Consistent marginals for the spin-½ Ising diamond chain with a field along z

Each cell n ∈ ℤ has spins aₙ, bₙ and cₙ of length ½ (ħ = 1), and

H = Σₙ [aˣₙbˣₙ + aˣₙcˣₙ + bˣₙaˣₙ₊₁ + cˣₙaˣₙ₊₁ + bˣₙcˣₙ − 0.75 (aᶻₙ + bᶻₙ + cᶻₙ)].

Bound the ground-state energy per cell, e, by requiring a cluster's density matrix to look translation invariant.

Gaps and percentages come from the printed, rounded numbers, unless stated otherwise.

On the consecutive sites a₁, b₁, c₁, a₂, b₂ (written a₁…b₂), sharing each term equally among its copies gives

K = (1/2) (aˣ₁bˣ₁ + aˣ₂bˣ₂) + aˣ₁cˣ₁ + bˣ₁aˣ₂ + cˣ₁aˣ₂ + bˣ₁cˣ₁ − (3/8) (aᶻ₁ + aᶻ₂ + bᶻ₁ + bᶻ₂) − (3/4) cᶻ₁,

whose translates add up to H. The sectors of K begin at −1.3327 for even parity of the number of steps down from all spins up and −1.181 for odd. So e ≥ −1.3327 (bounds are verified and rounded outwards). Averaged over translations, the true state has the same reduced density matrix (marginal) on a₁b₁ and a₂b₂, and minimizing ⟨K⟩ under that condition raises the bound to −1.3150. To see what matters, each row below requires one more operator to have the same mean on all its copies in the cluster. Each was picked for its gain and simplicity, from up to 13 tried at that step.

operator | copies' means in the previous optimal density matrix | e ≥ | part of the full gain so far | lost if only this row is dropped (from unrounded values)
aᶻₙ | 0.429, 0.379 | −1.3272 | 31% | 92%
aᶻₙbᶻₙ | 0.192, 0.207 | −1.3231 | 54% | 63%
aʸₙbʸₙ | 0.078, 0.044 | −1.3178 | 84% | 37%
aˣₙbˣₙ | −0.072, −0.093 | −1.3151 | 99% | 15%

The multipliers of these conditions add terms that cancel between translates. Rounded, they give the certificate

K′ = 0.7 aˣ₁bˣ₁ + 0.3 aˣ₂bˣ₂ + aˣ₁cˣ₁ + bˣ₁aˣ₂ + cˣ₁aˣ₂ + bˣ₁cˣ₁ + 0.2 aᶻ₁ − 0.95 aᶻ₂ − 0.375 bᶻ₁ − 0.375 bᶻ₂ − 0.75 cᶻ₁ − 0.85 aᶻ₁bᶻ₁ + 0.85 aᶻ₂bᶻ₂ + 0.5 aʸ₁bʸ₁ − 0.5 aʸ₂bʸ₂.

The sectors of K′ begin at −1.3154 for even parity and −1.306 for odd. So e ≥ −1.3154. The last row's −1.3151 uses the multipliers before rounding, and the full −1.3150 uses all the conditions, in separate certificates.

Matrix-product states of bond dimension χ give e ≤ −1.260 (χ = 2) and −1.2854 (χ = 4 to 32). The best product state found has −1.2176, so the correlation energy is about 0.0678. The table's three lower bounds impose no condition, equal means for the terms of H, and equal marginals. The gap from the third to −1.2854 is given relative to the correlation energy.

best cluster tried of each length | states | no condition | terms of H | marginals | gap | time
a₁…a₂ | 16 | −1.326 | −1.326 | −1.326 | 60% | 0.03 s
a₁…b₂ | 32 | −1.3327 | −1.3171 | −1.3150 | 44% | 0.03 s
a₁…c₂ | 64 | −1.356 | −1.302 | −1.302 | 24% | 0.05 s
a₁…a₃ | 128 | −1.311 | −1.2942 | −1.2942 | 13% | 0.2 s
a₁…b₃ | 256 | −1.314 | −1.2933 | −1.2914 | 8.8% | 0.8 s
a₁…c₃ | 512 | −1.323 | −1.2906 | −1.29051 | 7.5% | 3 s

Hence −1.29051 ≤ e ≤ −1.2854. The lower bound comes from the marginals on a₁…c₃, by a separate certificate that is not printed. On a₁…c₃, operators outside H close 2% of the gap left at −1.2906.

uncertified mean (a selection) | optimum on 5 spins | on 9 | trial state
aˣₙbˣₙ | −0.079 | −0.083 | −0.076
aˣₙcˣₙ | −0.114 | −0.083 | −0.076
bˣₙaˣₙ₊₁ | −0.091 | −0.083 | −0.076
cˣₙaˣₙ₊₁ | −0.092 | −0.083 | −0.076
bˣₙcˣₙ | 0.019 | 0.006 | −0.002
aᶻₙ | 0.400 | 0.392 | 0.405
bᶻₙ | 0.450 | 0.446 | 0.451
cᶻₙ | 0.426 | 0.446 | 0.451

The optimum has entropy 0.15 bits on a₁…b₂ but 0.57 on a₁b₁, a drop that no translation-invariant state can have. On a₁…c₃ the drop is 0.60 bits.

With coefficient g on O = aᶻₙ + bᶻₙ + cᶻₙ, equal marginals within a₁…b₃ and freshly optimized trial states with χ ≤ 16 give:

g | e ≥ | e ≤ | product state | gap | ⟨O⟩ at the optimum | in the trial state
−0.375 | −0.8955 | −0.8942 | −0.8879 | 21% | 0.741 | 0.721
−0.75 | −1.2914 | −1.2854 | −1.2176 | 8.8% | 1.283 | 1.308
−1.125 | −1.8018 | −1.8004 | −1.6893 | 1.3% | 1.409 | 1.414
−1.5 | −2.33861 | −2.33820 | −2.25000 | 0.46% | 1.448 | 1.449
−2.25 | −3.436762 | −3.436691 | −3.375000 | 0.12% | 1.475 | 1.475